Magnetization steps of spins 1 on a pair of 5-rings joined through a linking site

All 11 sites have spin s = 1. H = Σ J Sᵢ·Sⱼ over 12 bonds:
J = 1 on 1–2, 1–5, 1–11, 2–3, 3–4, 4–5, 6–7, 6–10, 6–11, 7–8, 8–9, 9–10
Bound the lowest energy E(S) of each total spin. With M the total Sᶻ, which M are provably the ground state's in H − hM?

Bounds on E(S) are rounded outwards (lower ones down, upper ones up), and the largest ε is rounded up. Gaps, steps and percentages come from the printed numbers.

The polarized state has E(11) = 12×1 = 12. A magnon Σ uᵢS⁻ᵢ lowers this by ε if εuᵢ = Σⱼ J sⱼ(uᵢ − uⱼ). Here Σⱼ J sⱼ is 3 on {1,6} and 2 on {2,3,4,5,7…11}, which leads to ε(ε − 1)(ε² − 5ε + 5)²(ε² − 7ε + 11)(ε³ − 6ε² + 8ε − 1) = 0. The largest ε is the top root of ε² − 7ε + 11, just under 4.6181. With each spin split into 2s spins 1/2, magnons are bosons whose hard cores and SᶻSᶻ repulsion (J > 0) only raise the energy, so E(11 − k) ≥ 12 − 4.6181k, and ε is the saturation field.

For S = 3, split H − 0.4M into solvable pieces, whose minima add up to a lower bound. S(A) sums the spins on the sites A, and a ⊗ b → c gives the sizes of two spins and of their sum. M′ is a piece's own M:
  0.2 S₁·S₁₁ − 0.2M′ is least at 1 ⊗ 1 → 0: 0.2×(−2) − 0.2×0 = −0.4; likewise S₆·S₁₁
  0.3 S₂·S₃ − 0.3M′ is least at 1 ⊗ 1 → 0: 0.3×(−2) − 0.3×0 = −0.6; likewise S₄·S₅, S₇·S₈ and S₉·S₁₀
  0.8 S₁·S(2,5,11) is least at 1 ⊗ 3 → 2: 0.8×(−4) = −3.2; likewise S₆·S(7,10,11)
  0.2 S₂·S(1,3) − 0.1M′ is least at 1 ⊗ 2 → 1: 0.2×(−3) − 0.1×1 = −0.7; likewise S₅·S(1,4), S₇·S(6,8) and S₁₀·S(6,9)
  0.5 S₃·S(2,4) is least at 1 ⊗ 2 → 1: 0.5×(−3) = −1.5; likewise S₄·S(3,5), S₈·S(7,9) and S₉·S(8,10)
Bonds in several pieces get their full J: 0.8 + 0.2 = 1 on 1–2, 1–11; 0.5 + 0.3 + 0.2 = 1 on 2–3; 2×0.5 = 1 on 3–4 (and bonds equivalent by symmetry). The pieces' fields total 0.2 + 2×0.1 = 0.4 on 1, 6; 0.3 + 0.1 = 0.4 on 2, 3, 4, 5, 7, 8, 9, 10; 2×0.2 = 0.4 on 11. The sum is −2×0.4 − 4×0.6 − 2×3.2 − 4×0.7 − 4×1.5 = −18.4, so at M = S, E(S) ≥ −18.4 + 0.4S.

A moment bound minimizes ⟨H⟩ requiring only ⟨O†O⟩ ≥ 0 for spin polynomials O of a given degree (at degree 3, scalars and vectors on connected sites), and that S² acts as S(S+1) in the moments used. From degree 2 it also uses two facts about a sector's lowest state: ⟨[H, Sᵢ·Sⱼ×Sₖ]⟩ = 0, and ⟨[O, [H, O]]⟩ ≥ 0 for O = Σ c Sᵢ·Sⱼ. At S = 3 the sizes are 15 (<0.1 s), 298 (0.2 s) and 638 (0.4 s) moments. Certified bounds on E(S), with the pieces retuned for each S:
S | multiplets | magnons ≥ | pieces ≥ | degree 1 ≥ | degree 2 ≥ | degree 3 ≥ | trial ≤
10 | 10 | 7.381 | 7.111 | −1.169 | 7.183 | 7.381 | 7.382
9 | 55 | 2.763 | 2.222 | −4.803 | 2.977 | 3.217 | 3.247
8 | 209 | −1.855 | −2.000 | −8.074 | −0.751 | −0.402 | −0.166
7 | 605 | −6.473 | −6.000 | −10.981 | −4.066 | −3.690 | −3.261
6 | 1397 | −11.091 | −10.000 | −13.525 | −6.987 | −6.637 | −6.273
5 | 2640 | −15.709 | −13.500 | −15.705 | −9.508 | −9.178 | −8.863
4 | 4125 | −20.327 | −15.667 | −17.522 | −11.605 | −11.290 | −10.879
3 | 5313 | −24.945 | −17.143 | −18.961 | −13.240 | −12.997 | −12.879
2 | 5500 | −29.563 | −17.500 | −19.868 | −14.366 | −14.133 | −13.818
1 | 4213 | −34.181 | −17.500 | −20.181 | −14.936 | −14.813 | −14.777
0 | 1585 | −38.800 | −17.500 | −19.603 | −14.934 | −14.506 | −14.324

Relative to the spectrum's width, about 12 + 14.777 = 26.777, the worst gaps to the trial energies are 91% for magnons (at S = 0), 18% for pieces (at S = 4), 32% for degree 1 (at S = 10), 3.0% for degree 2 (at S = 7) and 1.6% for degree 3 (at S = 7).

M = S is lowest wherever its trial energy − hS is below the lower bound − hS′ of every other spin S′. That proves these steps below saturation:
  M = 1 between h = 0 and −14.133 + 14.777 = 0.644
  M = 3 between h = −12.879 + 14.133 = 1.254 and −11.29 + 12.879 = 1.589
  M = 9 between h = 3.247 + 0.402 = 3.649 and 7.381 − 3.247 = 4.134
  M = 10 between h = 7.382 − 3.217 = 4.165 and 12 − 7.382 = 4.618
The widest of these, at 1/11 of the full M, spans 14% of the saturation field. With the upper and lower bounds swapped, the same test shows that S = 0 is never lowest at any h ≥ 0. The table leaves M = 2, 4, 5, 6, 7 and 8 undecided.